Ising model on the oblique lattice, with J₁, J₂, J₃, J₅′ and h

The infinite oblique lattice consists of the integer points (x, y), with metric R² = 3x² + 2xy + 4y². Each site has a spin σ = ±1, and H = Σ J σᵢσⱼ − Σ h σᵢ, counting each pair once, with couplings labelled by symmetry class.

class | R² | example | pairs per site
1 | 3 | (0,0) to (1,0) | 1
2 | 4 | (0,0) to (0,1) | 1
3 | 5 | (1,0) to (0,1) | 1
5′ | 12 | (0,0) to (2,0), a site at its midpoint | 1

Bound the ground-state energy per site, E₀, for (J₁, J₂, J₃, J₅′, h) = (3, 2, −1, 1, 8), (4, 3, 2, 1, 3), (6, −6, −4, 5, 1), (6, 1, 6, 3, 7), (4, 1, 2, −2, 11) and (3, −2, 2, 1, 1).

With spatial averages M = ⟨σ⟩ and C = ⟨σᵢσⱼ⟩, the energy per site is E = J₁C₁ + J₂C₂ + J₃C₃ + J₅′C₅′ − hM. An inequality that holds in every state of a small cluster can be averaged over all the cluster's symmetry images. That makes it a linear constraint on these moments in any configuration, periodic or not. Below, a, b, c, … are the values on a cluster's sites, in order, and brackets give the classes of their pairs. Each step adds a constraint that the last optimum violates, and minimizes E again. The steps were picked from a wider search, with the final certificate known.

For (3, 2, −1, 1, 8), E = −8M + 3C₁ + 2C₂ − C₃ + C₅′. Term by term, E ≥ −15 at the moments (M, C₁, C₂, C₃, C₅′) = (1, −1, −1, 1, −1).
On the pair a (0,0), b (1,0) [in class 1], L₁ = ⟨(1−a)(1−b)⟩ = 1 − 2M + C₁ ≥ 0. It was −2 at the last optimum; now linear programming gives E ≥ −9 at (1, 1, −1, 1, −1).
On (0,0), (2,0) [in class 5′], L₂ = ⟨(1−a)(1−b)⟩ = 1 − 2M + C₅′ ≥ 0. It was −2; now E ≥ −7 at (1, 1, −1, 1, 1).
On (0,0), (0,1) [in class 2], L₃ = ⟨(1−a)(1−b)⟩ = 1 − 2M + C₂ ≥ 0. It was −2, but (0, −1, −1, 1, −1) still reaches −7.
On the straight row a (0,0), b (1,0), c (2,0) [ab, bc in class 1; ac in 5′], ⟨(a+b+c)²⟩ = 3 + 4C₁ + 2C₅′ ≥ 1, as the sum is odd, so L₄ = 1 + 2C₁ + C₅′ ≥ 0. It was −2; now E ≥ −17/3 at (1/3, −1/3, −1/3, 1, −1/3).
The certificate is E + 17/3 = (5/3)L₁ + (1/3)L₂ + 2L₃ + (2/3)L₄ + (1 − C₃), in which no term is negative. From above, a search of periodic cells suggests σ = −1 only where x + y ≡ 0 mod 3 (3-site cell). Per cell 2 of 3, 2 of 3, 0 of 3 and 2 of 3 pairs are antiparallel, which matches the optimum, so E₀ = −17/3.
Relative to the ordering energy (a uniformly random configuration’s energy minus this one’s), 17/3, the gap went 165%, 59%, 24%, 24%, 0, and dropping one constraint reopens it to 59% (L₁), 5.9% (L₂), 24% (L₃) or 24% (L₄). For general couplings the multipliers are (J₁ − 2J₂ − 2J₅′ + h)/3 on L₁, (4J₅′ + h − 2J₁ − 2J₂)/6 on L₂, J₂ on L₃, (2J₁ + 2J₂ + 2J₅′ − h)/6 on L₄ and −J₃ on (1 − C₃). Varying h alone, the proof holds for 6 ≤ h ≤ 12. Below 6 the structure is beaten by σ = −1 only where x + y ≡ 0 mod 2 (2-site cell), with moments (0, −1, −1, 1, 1). Above 12 it is beaten by σ = +1 everywhere, with moments (1, 1, 1, 1, 1).

For (4, 3, 2, 1, 3), E = −3M + 4C₁ + 3C₂ + 2C₃ + C₅′. With L₁ to L₄, E ≥ −8 at (0, −1, −1, −1, 1).
On (0,0), (1,0), (0,1) [ab in 1; ac in 2; bc in 3], (a+b+c)² ≥ 1 gives L₅ = 1 + C₁ + C₂ + C₃ ≥ 0. It was −2; now E ≥ −13/3 at (1/3, −1/3, −1/3, −1/3, −1/3).
The certificate is E + 13/3 = (1/3)L₁ + (1/6)L₂ + L₃ + (5/6)L₄ + 2L₅. Take σ = −1 only where x − y ≡ 0 mod 3 (3-site cell). Per cell 2 of 3, 2 of 3, 2 of 3 and 2 of 3 pairs are antiparallel, which matches the optimum, so E₀ = −13/3.
Relative to the ordering energy, 13/3, the gap went 85%, 0, and dropping one constraint reopens it to 15% (L₁), 3.8% (L₂), 15% (L₃), 38% (L₄) or 85% (L₅). The simpler choice of σ = −1 only where x + y ≡ 0 mod 2 (2-site cell) has moments (0, −1, −1, 1, 1), so the certificate's nonzero term is L₂ = 2, and it lies (1/6)·2 = 1/3 above the lower bound.

For (6, −6, −4, 5, 1), E = −M + 6C₁ − 6C₂ − 4C₃ + 5C₅′. With L₁ to L₅, E ≥ −15 at (0, 0, 1, 1, −1).
On the sites of L₅, (a+b−c)² ≥ 1 gives L₆ = 1 + C₁ − C₂ − C₃ ≥ 0. It was −1; now E ≥ −11 at (0, 0, 1, 0, −1).
The certificate is E + 11 = (1/2)L₂ + L₄ + 4L₆ + 2(1 − C₂) + (7/2)(1 + C₅′). Take σ = −1 only where x ≡ 0, 1 mod 4 (4-site cell). Per cell 2 of 4, 0 of 4, 2 of 4 and 4 of 4 pairs are antiparallel, which matches the optimum, so E₀ = −11.
Relative to the ordering energy, 11, the gap went 36%, 0, and dropping one constraint reopens it to 4.5% (L₂), 18% (L₄) or 36% (L₆). As M = −(1/2)L₂ + (1/2)(1 + C₅′), any configuration within ε of E₀ has −ε ≤ M ≤ (1/7)ε.

For (6, 1, 6, 3, 7), E = −7M + 6C₁ + C₂ + 6C₃ + 3C₅′. With L₁ to L₆, E ≥ −11 at (1/3, −1/3, 1/3, −1, −1/3).
On (1,0), (0,1) [in class 3], L₇ = ⟨(1−a)(1−b)⟩ = 1 − 2M + C₃ ≥ 0. It was −2/3; now E ≥ −9 at (0, 0, 0, −1, −1).
The certificate is E + 9 = (1/2)L₂ + (5/2)L₄ + L₅ + 3L₇ + 2(1 + C₃). Take σ = −1 only where x − y ≡ 0, 1 mod 4 (4-site cell). Per cell 2 of 4, 2 of 4, 4 of 4 and 4 of 4 pairs are antiparallel, which matches the optimum, so E₀ = −9.
Relative to the ordering energy, 9, the gap went 22%, 0, and dropping one constraint reopens it to 56% (L₄), 11% (L₅) or 22% (L₇). Dropping just L₂ costs nothing. For general couplings the multipliers are (J₂ + 2J₅′ − J₁)/2 on L₂, (J₁ − J₂)/2 on L₄, J₂ on L₅, (J₁ − J₂ − 2J₅′ + h)/2 on L₇ and (2J₃ + 2J₅′ − J₁ − J₂ − h)/2 on (1 + C₃). Varying h alone, the proof holds for 1 ≤ h ≤ 11. Above 11 the structure is beaten by σ = −1 only where x − y ≡ 0 mod 3 (3-site cell), with moments (1/3, −1/3, −1/3, −1/3, −1/3).

For (4, 1, 2, −2, 11), E = −11M + 4C₁ + C₂ + 2C₃ − 2C₅′. With L₁ to L₇, E ≥ −8 at (1/3, −1/3, −1/3, −1/3, 1).
On a (0,0), b (1,0), c (2,0), d (0,1), e (1,1), add these lines, whose means follow the arrows:
  −(b + c + d + e) → −4M
  bc + de → 2C₁
  ad + be → 2C₂
  bd + ce → 2C₃
  −ac → −C₅′
Over 2⁵ states the least sum is −3, so L₈ = 3 − 4M + 2C₁ + 2C₂ + 2C₃ − C₅′ ≥ 0. It was −4/3; now E ≥ −15/2 at (1/2, 0, 0, 0, 1).
The certificate is E + 15/2 = (13/4)L₁ + (1/4)L₃ + (5/4)L₇ + (3/8)L₈ + (13/8)(1 − C₅′). Take σ = −1 only where 2x + y ≡ 0 mod 4 (4-site cell). Per cell 2 of 4, 2 of 4, 2 of 4 and 0 of 4 pairs are antiparallel, which matches the optimum, so E₀ = −15/2.
Relative to the ordering energy, 15/2, the gap went 6.7%, 0, and dropping one constraint reopens it to 29% (L₁), 6.7% (L₃), 33% (L₇) or 6.7% (L₈). The simpler choice of σ = −1 only where x ≡ 0 mod 2 (2-site cell) has moments (0, −1, 1, −1, 1), so the certificate's nonzero term is L₃ = 2, and it lies (1/4)·2 = 1/2 above the lower bound.

For (3, −2, 2, 1, 1), E = −M + 3C₁ − 2C₂ + 2C₃ + C₅′. With L₁ to L₈, E ≥ −6 at (0, −1, 1, −1, 1).
The certificate is E + 6 = (1/2)L₁ + L₄ + (1/2)(1 + C₁) + 2(1 − C₂) + 2(1 + C₃). Take σ = −1 only where x ≡ 0 mod 2 (2-site cell). Per cell 2 of 2, 0 of 2, 2 of 2 and 0 of 2 pairs are antiparallel, which matches the optimum, so E₀ = −6.
Relative to the ordering energy, 6, dropping one constraint reopens the gap to 33% (L₄). Dropping just L₁ costs nothing. For general couplings the multipliers are h/2 on L₁, J₅′ on L₄, (2J₁ − 4J₅′ − h)/2 on (1 + C₁), −J₂ on (1 − C₂) and J₃ on (1 + C₃). Varying h alone, the proof holds for 0 ≤ h ≤ 2.

The searches whose results were kept took 0.4 s.